A bound from hypervirial identities for a quadratic-plus-sextic potential on the line

(a) A particle on the line has H = −d²/dx² + V with V = x⁶/2 − x²/4 (ħ²/2m = 1). E₀ is its lowest energy. Bound E₀ from below using only the relations between the moments of an eigenstate.
(b) As in (a), with V = x⁶/2 − x²/2.

Bounds are rounded outwards (lower ones down, upper ones up). Gaps and percentages come from the rounded numbers as printed.

(a) The ground state has no node, so work among even states. By symmetry all formulas are written for x > 0.

In an eigenstate the commutator of H with xⁿ⁺¹ d/dx averages to zero. Eliminating ψ′² by the equation of motion leaves E⟨xⁿ⟩ = ⟨xⁿV + xⁿ⁺¹V′/(2n + 2)⟩ − (n(n − 1)/4)⟨xⁿ⁻²⟩. A combination of these reads E⟨w⟩ = ⟨wU⟩, and if its weight w(x) is positive then E ≥ inf U.

Here
  n = 0: E = ⟨2x⁶ − x²/2⟩
  n = 2: E⟨x²⟩ = ⟨x⁸ − x⁴/3 − 1/2⟩
  n = 4: E⟨x⁴⟩ = ⟨4x¹⁰/5 − 3x⁶/10 − 3x²⟩
The weight w = x⁴ − 4x² + 5 = (x² − 2)² + 1 gives wU = 4x¹⁰/5 − 4x⁸ + 97x⁶/10 + 4x⁴/3 − 11x²/2 + 2, and
  (x⁴ − 4x² + 5)(U − 1/8) = 4x¹⁰/5 − 4x⁸ + 97x⁶/10 + 29x⁴/24 − 5x² + 11/8 = (x² − 1/2)²[(4/5)x²(x² − 2)² + 31x²/10 + 37/120] + 8(x² − 47/120)² + 509/7200 ≥ 0
so E₀ ≥ 1/8 = 0.125.

Add
  n = 6: E⟨x⁶⟩ = ⟨5x¹²/7 − 2x⁸/7 − 15x⁴/2⟩
The weight w = x⁶ − x⁴/2 − 5x² + 11/2 = (x² − 3/2)²(x² + 22/9) + x⁴/18 + x²/12 gives wU = 5x¹²/7 − 2x¹⁰/5 − 37x⁸/7 + 223x⁶/20 − 35x⁴/6 − 5x²/4 + 5/2, and
  (2x⁶ − x⁴ − 10x² + 11)(U − 7/16) = 10x¹²/7 − 4x¹⁰/5 − 74x⁸/7 + 857x⁶/40 − 539x⁴/48 + 15x²/8 + 3/16 = (x² − 1/2)²[(x² − 3/2)²(10x⁴/7 + 172x²/35 + 1/3) + 94x⁴/105 + 31x²/70] + 131x⁶/280 + 263x⁴/240 ≥ 0
so E₀ ≥ 7/16 > 0.437.

Upper bound. The mean energy of any trial state is at least E₀. The state ψ = e^(−ax²/2) has ⟨xⁿ⁺²⟩/⟨xⁿ⟩ = (n + 1)/(2a), and kinetic energy a/2. So ⟨H⟩ = a/2 + 15/(16a³) − 1/(8a), which has a minimum near a = 1.50, and a = 3/2 gives E₀ ≤ 3/4 + 5/18 − 1/12 = 17/18 < 0.945.

A more flexible state does better. Take ψ = (1 + x²)φ with φ = e^(−5x²/4), so that ψ′/φ = −5x³/2 − x/2. Averaging over the normalized φ², ⟨xⁿ⁺²⟩/⟨xⁿ⟩ = (n + 1)/5, so ⟨x²⟩ = 1/5, ⟨x⁴⟩ = 3/25, ⟨x⁶⟩ = 3/25, ⟨x⁸⟩ = 21/125 and ⟨x¹⁰⟩ = 189/625. Then
  norm = ⟨x⁴ + 2x² + 1⟩ = 3/25 + 2/5 + 1 = 38/25
  kinetic = ⟨25x⁶/4 + 5x⁴/2 + x²/4⟩ = 3/4 + 3/10 + 1/20 = 11/10
  potential = ⟨x¹⁰/2 + x⁸ + x⁶/4 − x⁴/2 − x²/4⟩ = 189/1250 + 21/125 + 3/100 − 3/50 − 1/20 = 299/1250
and E₀ ≤ (11/10 + 299/1250)/(38/25) = 837/950 < 0.882.

So 0.437 ≤ E₀ ≤ 0.882, a gap of 47% of the zero-point energy (0.937). Numerically (uncertified) E₀ ≈ 0.8691. On the same scale the lower bounds 0.125 and 0.437 miss it by 79% and 46%, and the upper bounds 0.945 and 0.882 by 8.1% and 1.4%.

(b) Here
  n = 0: E = ⟨2x⁶ − x²⟩
  n = 2: E⟨x²⟩ = ⟨x⁸ − 2x⁴/3 − 1/2⟩
  n = 4: E⟨x⁴⟩ = ⟨4x¹⁰/5 − 3x⁶/5 − 3x²⟩
The weight w = x⁴ − 5x² + 7 = (x² − 5/2)² + 3/4 gives wU = 4x¹⁰/5 − 5x⁸ + 67x⁶/5 + 10x⁴/3 − 10x² + 5/2, and
  (x⁴ − 5x² + 7)(U + 1/8) = 4x¹⁰/5 − 5x⁸ + 67x⁶/5 + 83x⁴/24 − 85x²/8 + 27/8 = (x² − 1/2)²[(4/5)x²(x² − 21/8)² + 279x²/80 + 27/2] + x⁴/120 + 5x²/8 ≥ 0
so E₀ ≥ −1/8 = −0.125.

Add
  n = 6: E⟨x⁶⟩ = ⟨5x¹²/7 − 4x⁸/7 − 15x⁴/2⟩
The weight w = x⁶ − 4x⁴/3 − 3x² + 13/3 = x²(x² − 5/3)² + 2(x² − 13/9)² + 13/81 gives wU = 5x¹²/7 − 16x¹⁰/15 − 25x⁸/7 + 142x⁶/15 − 11x⁴/2 − x²/3 + 3/2, and
  (3x⁶ − 4x⁴ − 9x² + 13)(U − 5/16) = 15x¹²/7 − 16x¹⁰/5 − 75x⁸/7 + 2197x⁶/80 − 61x⁴/4 + 29x²/16 + 7/16 = (x² − 1/2)²[(x² − 5/3)²(15x⁴/7 + 2943x²/500 + 63/100) + 699x⁶/3500 + 767x⁴/1050] + 131x⁶/112 + 183x⁴/560 ≥ 0
so E₀ ≥ 5/16 > 0.312.

Upper bound. The state ψ = e^(−ax²/2) has ⟨xⁿ⁺²⟩/⟨xⁿ⟩ = (n + 1)/(2a), and kinetic energy a/2. So ⟨H⟩ = a/2 + 15/(16a³) − 1/(4a), which has a minimum near a = 1.46, and a = 3/2 gives E₀ ≤ 3/4 + 5/18 − 1/6 = 31/36 < 0.862.

A more flexible state does better. Take ψ = (1 + x²)φ with φ = e^(−5x²/4), so that ψ′/φ = −5x³/2 − x/2. Averaging over the normalized φ², ⟨xⁿ⁺²⟩/⟨xⁿ⟩ = (n + 1)/5, so ⟨x²⟩ = 1/5, ⟨x⁴⟩ = 3/25, ⟨x⁶⟩ = 3/25, ⟨x⁸⟩ = 21/125 and ⟨x¹⁰⟩ = 189/625. Then
  norm = ⟨x⁴ + 2x² + 1⟩ = 3/25 + 2/5 + 1 = 38/25
  kinetic = ⟨25x⁶/4 + 5x⁴/2 + x²/4⟩ = 3/4 + 3/10 + 1/20 = 11/10
  potential = ⟨x¹⁰/2 + x⁸ − x⁴ − x²/2⟩ = 189/1250 + 21/125 − 3/25 − 1/10 = 62/625
and E₀ ≤ (11/10 + 62/625)/(38/25) = 1499/1900 < 0.789.

So 0.312 ≤ E₀ ≤ 0.789, a gap of 49% of the zero-point energy (0.964). Numerically (uncertified) E₀ ≈ 0.7713. On the same scale the lower bounds −0.125 and 0.312 miss it by 93% and 48%, and the upper bounds 0.862 and 0.789 by 9.4% and 1.8%.